Sum-rule bounds on the π polarizability of CH₂CHCHNH

C₃H₅N is the planar all-trans zigzag CH₂–CH–CH–NH, numbered 1 to 4 in that order. Its chain bonds lie in the yz plane at ±30° to +y, with the even atoms towards +z, and all its angles are 120°, with the zigzag continued by the H on N4. It has C1–C2 = 1.34, C2–C3 = 1.46, C3–N4 = 1.27, C–H = 1.09 and N–H = 1.01 Å. Ĥ is the Coulomb Hamiltonian of 4 π electrons (26 more are frozen) in 4 orbitals: π₁² π₂² of Hartree–Fock (RHF) in cc-pVDZ, and the 2 virtual π combinations closest to the STO-3G space. Its rounded integrals define a finite-basis problem, not the continuum one. Energies are in Eh, with totals counted from E(RHF) = −170.933 Eh. The Fock levels are π₁ −0.478 (38% on C3), π₂ −0.357 (40% on C1), π₃ 0.201 (33% on C1) and π₄ 0.374 (35% on C2). Percentages are uncertified weights of orbitals on atoms and, below, of vectors in excitations i → a of the RHF determinant (only the largest are listed).

ψ is the lowest of 20 ¹A′ states (in Cs). An excited state n, at ω above it, has strength s = |⟨n|Y|ψ⟩|², where Y sums the electrons' coordinates. Bound α_yy = 2Σs/ω, and likewise α_zz, in atomic units, from the sums m_k = Σsωᵏ, which are expectation values in ψ, and a sharp floor under ω. Bounds are rounded outwards. Widths are taken from the printed bounds; other table entries, intermediate steps and diagnostics use unrounded values.

Y takes ψ into 19 excited ¹A′ states, as 89% π₂ → π₃ and 4.0% π₁ → π₄. The lowest (26% π₁ → π₃) has ω ≥ Δ = 0.357. Both ψ and Δ come from an untimed diagonalization, and are then verified. The sums are m₀ = 3.71511, m₁ = 1.58925, m₂ = 0.689581 and m₃ = 0.306472. Putting every ω at Δ gives Unsöld's α_yy ≤ 2m₀/Δ = 7.4302/0.357 ≈ 20.9. The mean is a₁ = m₁/m₀ = 0.42778, so by convexity α_yy ≥ 7.4302/0.42778 ≈ 17.36. With the variance b₁² = m₂/m₀ − a₁² ≈ 0.00262, the worst case is a 2×2 matrix with elements a₁, b₁ and a* that has one level at Δ. That needs a* = 0.357 + 0.00262/(0.42778 − 0.357) ≈ 0.3940, so α_yy ≤ 7.4302/(0.42778 − 0.00262/0.3940) ≈ 17.65. From m₃ the true element is a₂ ≈ 0.7518, and 7.4302/(0.42778 − 0.00262/0.7518) ≈ 17.51 is a lower bound again. In general the sums through m_2k fix k Lanczos steps, and α_yy = 2m₀/(a₁ − b₁²/(a₂ − b₂²/…)). As the derivatives of 1/ω alternate in sign, this is too low when cut off after a_k (Gauss), and too high when closed by the a* that puts a pole at Δ (Radau):
k | a_k | b_k | a* | α_yy ≥ | ≤ | width/middle
1 | 0.4278 | 0.05119 | 0.3940 | 17.36 | 17.65 | 1.7%
2 | 0.7518 | 0.2340 | 0.5100 | 17.512 | 17.537 | 0.14%
3 | 1.089 | 0.3011 | 0.5136 | 17.5223 | 17.5246 | 0.013%

The 3 steps take 0.4 ms. At k = 2, Gauss puts the rounded strengths 3.629 at 0.420 and 0.086 at 0.760, and Radau 0.503 at 0.357, 3.180 at 0.434 and 0.032 at 0.898. The uncertified spectrum's main lines are 0.0225 at 0.357 (26% π₁ → π₃), 3.50 at 0.417 (93% π₂ → π₃) and 0.151 at 0.610 (39% π₁ → π₄). Radau's pole at Δ gives 16% of its bound, but the real level only 0.72% of α_yy. The upper side has 53% of the unrounded slack. The oscillator strengths sum to 2m₁ = 3.18, against 4 active electrons.

Z takes ψ into 19 excited ¹A′ states, as 57% π₁ → π₄, 32% π₂ → π₃ and 5.5% π₂ → π₄. The lowest (26% π₁ → π₃) has ω ≥ Δ = 0.357. Here m₀ = 0.9927, so α_zz ≤ 1.985/0.357 ≈ 5.57, and then:
k | a_k | b_k | a* | α_zz ≥ | ≤ | width/middle
1 | 0.5488 | 0.1077 | 0.4175 | 3.61 | 3.82 | 5.7%
2 | 0.5662 | 0.1830 | 0.5822 | 3.757 | 3.775 | 0.48%
3 | 1.110 | 0.3388 | 0.5745 | 3.7660 | 3.7681 | 0.056%

By each table's last row, the difference α_yy − α_zz lies in [13.7542, 13.7586], and its sign is settled at k = 1. At a frequency ν < 0.357, 2/ω becomes 1/(ω − ν) + 1/(ω + ν). At k = 3, the ν² coefficient of α_yy lies in [98.88, 99.08], and α_yy(ν) in:
ν | k = 1 | k = 2 | k = 3
0.11 | [18.59, 19.02] | [18.790, 18.838] | [18.8075, 18.8129]
0.21 | [22.8, 24.2] | [23.29, 23.51] | [23.349, 23.382]
0.32 | [39.4, 56.4] | [41.5, 46.5] | [41.9, 43.2]

Changing C1–C2 from 1.34 Å, with new orbitals:
C1–C2 | Δ | m₀ | a₁ | b₁ | α_yy at k = 1 | at k = 3
1.20 Å | 0.414 | 3.465 | 0.4622 | 0.0567 | [14.99, 15.22] | [15.1423, 15.1440]
1.50 Å | 0.306 | 3.929 | 0.3999 | 0.0567 | [19.65, 20.13] | [19.8995, 19.9038]
1.60 Å | 0.281 | 4.016 | 0.3879 | 0.0617 | [20.70, 21.38] | [21.0487, 21.0554]

So α_yy rises at each step from 1.20 Å to 1.60 Å.